Masses 1, 4 and 4 with charges 2, 1 and 3 in a 3D trap, at coupling 0.2

In the 3D continuum (ħ = 1), with no exchange symmetry imposed,
H = p₁²/2 + p₂²/8 + p₃²/8 + r₁² + r₂²/2 + 3r₃²/2 + 0.4/r₁₂ + 1.2/r₁₃ + 0.6/r₂₃.
Bound the lowest energy E.

Final and intermediate bounds are rounded outwards (lower ones down, upper ones up), with their coefficients rounded in the safe direction. Gaps come from the printed bounds.

1. No repulsion. Dropping the positive repulsion leaves independent oscillators, so E ≥ (3/2)(√2 + 1/2 + √3/2) ≥ 4.170.

2. Tangents. By convexity in r², g/r ≥ 3g/(2d) − gr²/(2d³):
d = 1.5: 0.4/r₁₂ ≥ 0.4 − 0.119r₁₂²/2
d = 1.4: 1.2/r₁₃ ≥ 1.2857 − 0.438r₁₃²/2
d = 1.3: 0.6/r₂₃ ≥ 0.6923 − 0.274r₂₃²/2
The potential is then at least 2.378 + Σ Kᵢⱼrᵢ·rⱼ/2, with K = [1.443, 0.119, 0.438; 0.119, 0.607, 0.274; 0.438, 0.274, 2.288].

3. A sum of squares. For symmetric B and the mass matrix M, Σ ‖(∇ⱼ + (Br)ⱼ)ψ‖²/(2mⱼ) ≥ 0 says that the kinetic energy plus r·BM⁻¹Br/2 is at least (3/2)Σ Bᵢᵢ/mᵢ. B = [1.19, 0.07, 0.22; 0.07, 1.52, 0.23; 0.22, 0.23, 2.97] leaves
K − BM⁻¹B = [0.013575, −0.00355, 0.008825; −0.00355, 0.011275, 0.000425; 0.008825, 0.000425, 0.02115],
which is diagonally dominant, hence nonnegative. Dropping it, E ≥ 2.378 + (3/2)(1.19 + 1.52/4 + 2.97/4) ≥ 5.846.

4. A Gaussian trial state. In exp(−r·Cr/20), ⟨pᵢ²⟩ = 0.15Cᵢᵢ, and each Cartesian component has the covariance 5C⁻¹. A component of rᵢⱼ has the variance σ² = 5(C⁻¹ᵢᵢ + C⁻¹ⱼⱼ − 2C⁻¹ᵢⱼ), and ⟨1/rᵢⱼ⟩ = √(2/π)/σ. Take C = [11, 1, 3; 1, 14, 3; 3, 3, 29], whose leading minors are 11, 153, 4230, with C⁻¹ = [397, −20, −39; −20, 310, −30; −39, −30, 153]/4230.
Kinetic energy: 0.075(11 + 14/4 + 29/4) ≤ 1.6313
Trap: (15/2)(2·397 + 310 + 3·153)/4230 ≤ 2.7713
Repulsion: √(1692/π)·(0.4/√747 + 1.2/√628 + 0.6/√523) ≤ 2.0599
So E ≤ 1.6313 + 2.7713 + 2.0599 ≤ 6.463.

Result: 5.846 ≤ E ≤ 6.463. The gap is 26.9% of the trial energy's rise above step 1, 2.293.

Second case. With no exchange symmetry imposed,
H = p₁²/2 + p₂²/8 + p₃²/8 + r₁² + r₂²/2 + 3r₃²/2 + 1/r₁₂ + 3/r₁₃ + 1.5/r₂₃.

1. No repulsion. As in the last case.

2. Tangents. By convexity in r², g/r ≥ 3g/(2d) − gr²/(2d³):
d = 1.7: 1/r₁₂ ≥ 0.8823 − 0.204r₁₂²/2
d = 1.6: 3/r₁₃ ≥ 2.8125 − 0.733r₁₃²/2
d = 1.5: 1.5/r₂₃ ≥ 1.5 − 0.445r₂₃²/2
The potential is then at least 5.1948 + Σ Kᵢⱼrᵢ·rⱼ/2, with K = [1.063, 0.204, 0.733; 0.204, 0.351, 0.445; 0.733, 0.445, 1.822].

3. A sum of squares. B = [1, 0.12, 0.44; 0.12, 1.06, 0.44; 0.44, 0.44, 2.51] leaves
K − BM⁻¹B = [0.011, 0.0038, 0.0037; 0.0038, 0.0073, −0.0005; 0.0037, −0.0005, 0.004975],
which is diagonally dominant, hence nonnegative. Dropping it, E ≥ 5.1948 + (3/2)(1 + 1.06/4 + 2.51/4) ≥ 8.033.

4. A Gaussian trial state. Take C = [10, 1, 5; 1, 10, 4; 5, 4, 25], whose leading minors are 10, 99, 2105, with C⁻¹ = [234, −5, −46; −5, 225, −35; −46, −35, 99]/2105.
Kinetic energy: 0.075(10 + 10/4 + 25/4) ≤ 1.4063
Trap: (15/2)(2·234 + 225 + 3·99)/2105 ≤ 3.5274
Repulsion: √(842/π)·(1/√469 + 3/√425 + 1.5/√394) ≤ 4.3755
So E ≤ 1.4063 + 3.5274 + 4.3755 ≤ 9.310.

Result: 8.033 ≤ E ≤ 9.310. The gap is 24.8% of the trial energy's rise above step 1, 5.14.

Third case. With no exchange symmetry imposed,
H = p₁²/2 + p₂²/8 + p₃²/8 + r₁² + r₂²/2 + 3r₃²/2 + 2/r₁₂ + 6/r₁₃ + 3/r₂₃.

1. No repulsion. Dropping the positive repulsion leaves independent oscillators, so E ≥ (3/2)(√2 + 1/2 + √3/2) ≥ 4.17.

2. Tangents. By convexity in r², g/r ≥ 3g/(2d) − gr²/(2d³):
d = 2: 2/r₁₂ ≥ 1.5 − 0.25r₁₂²/2
d = 2: 6/r₁₃ ≥ 4.5 − 0.75r₁₃²/2
d = 1.9: 3/r₂₃ ≥ 2.368 − 0.438r₂₃²/2
The potential is then at least 8.368 + Σ Kᵢⱼrᵢ·rⱼ/2, with K = [1, 0.25, 0.75; 0.25, 0.312, 0.438; 0.75, 0.438, 1.812].

3. A sum of squares. B = [0.96, 0.17, 0.46; 0.17, 0.96, 0.42; 0.46, 0.42, 2.48] leaves
K − BM⁻¹B = [0.018275, −0.0023, 0.00535; −0.0023, 0.0086, −0.0014; 0.00535, −0.0014, 0.0187],
which is diagonally dominant, hence nonnegative. Dropping it, E ≥ 8.368 + (3/2)(0.96 + 0.96/4 + 2.48/4) ≥ 11.09.

4. A Gaussian trial state. Take C = [9, 2, 6; 2, 8, 5; 6, 5, 22], whose leading minors are 9, 68, 1103, with C⁻¹ = [151, −14, −38; −14, 162, −33; −38, −33, 68]/1103.
Kinetic energy: 0.075(9 + 8/4 + 22/4) ≤ 1.238
Trap: (15/2)(2·151 + 162 + 3·68)/1103 ≤ 4.543
Repulsion: √(441.2/π)·(2/√341 + 6/√295 + 3/√296) ≤ 7.490
So E ≤ 1.238 + 4.543 + 7.490 ≤ 13.28.

Result: 11.09 ≤ E ≤ 13.28. The gap is 24.0% of the trial energy's rise above step 1, 9.11.